Jaynes–Cummings–Hubbard model on the body-centred cubic lattice at filling 1

Each site of the infinite body-centred cubic lattice holds any number of photons a, and one two-level atom with lowering operator σ, so that n = a†a + σ†σ counts excitations. A site has 8 neighbours.
H = −Σ_⟨ij⟩ K_ij + Σ u_i, with K_ij = a_i†a_j + h.c. and u = −100(a†σ + σ†a).
Bound e, the lowest energy per site at mean density ⟨n⟩ = 1.

Bounds and percentage ranges are rounded outwards (lower ends down, upper ends up). Gaps and other percentages come from the printed numbers.

Anderson's bound writes H as a sum of overlapping cluster Hamiltonians h, each at least its lowest level. A chemical potential handles the density: replacing u by v = u + 53n shifts e by 53. Each h conserves N = Σ n, so small N can be diagonalized (levels at or near the minimum are rounded down, to certified floors). For the tail of large N, h is bounded by a sum of one-site floors, since ±K_ij ≤ n_i + n_j, and a tangent to the lower polariton, −100√n, gives u ≥ −75 − (100/3)n.
A bond has h = −K₁₂ + (1/8)(v₁ + v₂). On |σ, σ⟩, |a, σ⟩, |a, a⟩, |aσ, 0⟩, |a², 0⟩ (symmetrized) it is [53/4, −(25/2)√2, 0, 0, 0; −(25/2)√2, 53/4, −(25/2)√2, −1, 0; 0, −(25/2)√2, 53/4, 0, −2; 0, −1, 0, 53/4, −(25/2)√2; 0, 0, −2, −(25/2)√2, 53/4]. For N = 0…4 the lowest levels are 0, −6.385, −11.946, −11.89, −11.072. For whole n the floor is (35/24)n − 9.375 ≥ 1.4n − 9.375 on each end, so h ≥ 1.4N − 18.75, which is at least −11.75 from N = 5 on. So e ≥ −53 + 4 × (−11.946) ≥ −100.784.

Trial states bound e from above. The best Gutzwiller product of one-site states that was found has n = 1. On-site energy −100 and hopping 0 give e ≤ −100.000. Products of clusters of 2 sites, holding 1/8 of the bonds, give −100.012. Those of 4 sites, holding 1/4 of the bonds, give −100.025. A pair gas starts from n = 1 everywhere, each site in its lowest state, with energy −100. Exciting a bond to the normalized first-order correction to its two sites costs Δ = 58.82, with matrix element τ = 1.213. Let ψ be the square root of a distribution that excites disjoint bonds with weight y² each, y = 0.02. As ψ ≥ 0 and no off-diagonal element of H is positive, other hops can be dropped, and a bond that is excited with probability w adds at most w(Δ − 2τ/y). The monomer–dimer recursion gives w ≥ 0.0003976. With 4 bonds per site that adds at most −0.099, so e ≤ −100.099.

In the table, a cluster's bonds first have equal weights within a class, each with its share of its ends. Then each u, n and bond gets its own weight. The chemical potential is optimized for every entry. Sectors up to the listed N are certified one by one, on symmetric states, which hold the lowest level by Perron–Frobenius. Gaps from the reweighted bounds to −100.099 are relative to T = 0.193, the size of the retained hopping energy in the pair gas.
clusters | sites | N ≤ | states in the largest sector | e ≥ (equal) | e ≥ (reweighted) | gap | seconds
bonds | 2 | 18 | 37 | −100.784 | −100.784 | 355% | 0.07
pairs of adjacent bonds | 3 | 16 | 529 | −100.538 | −100.460 | 187% | 1
4-rings | 4, 4 | 10 | 398 | −100.411 | −100.411 | 162% | 0.9

For the 4-rings, leaving the weights of n, of u or of the bonds unoptimized gives −100.411, −100.411 or −100.411. With all weights free, also making equivalent sites agree on every P(n) up to n = 4 adds nothing visible. Thus −100.411 ≤ e ≤ −100.099, and the Gutzwiller bound is too high by 51% to 213% of T.

With the hopping scaled by s, using reweighted 4-rings (the Gutzwiller bound stays at −100):
s | e ≥
1/4 | −100.026
1/2 | −100.101
3/4 | −100.229
5/4 | −100.652
3/2 | −100.954
2 | −101.759
As e is concave in s, the true hopping energy at s = 1 is at least (−101.759 + 100.099)/1 = −1.66 and at most (−100.099 + 100.026)/0.75 < −0.097.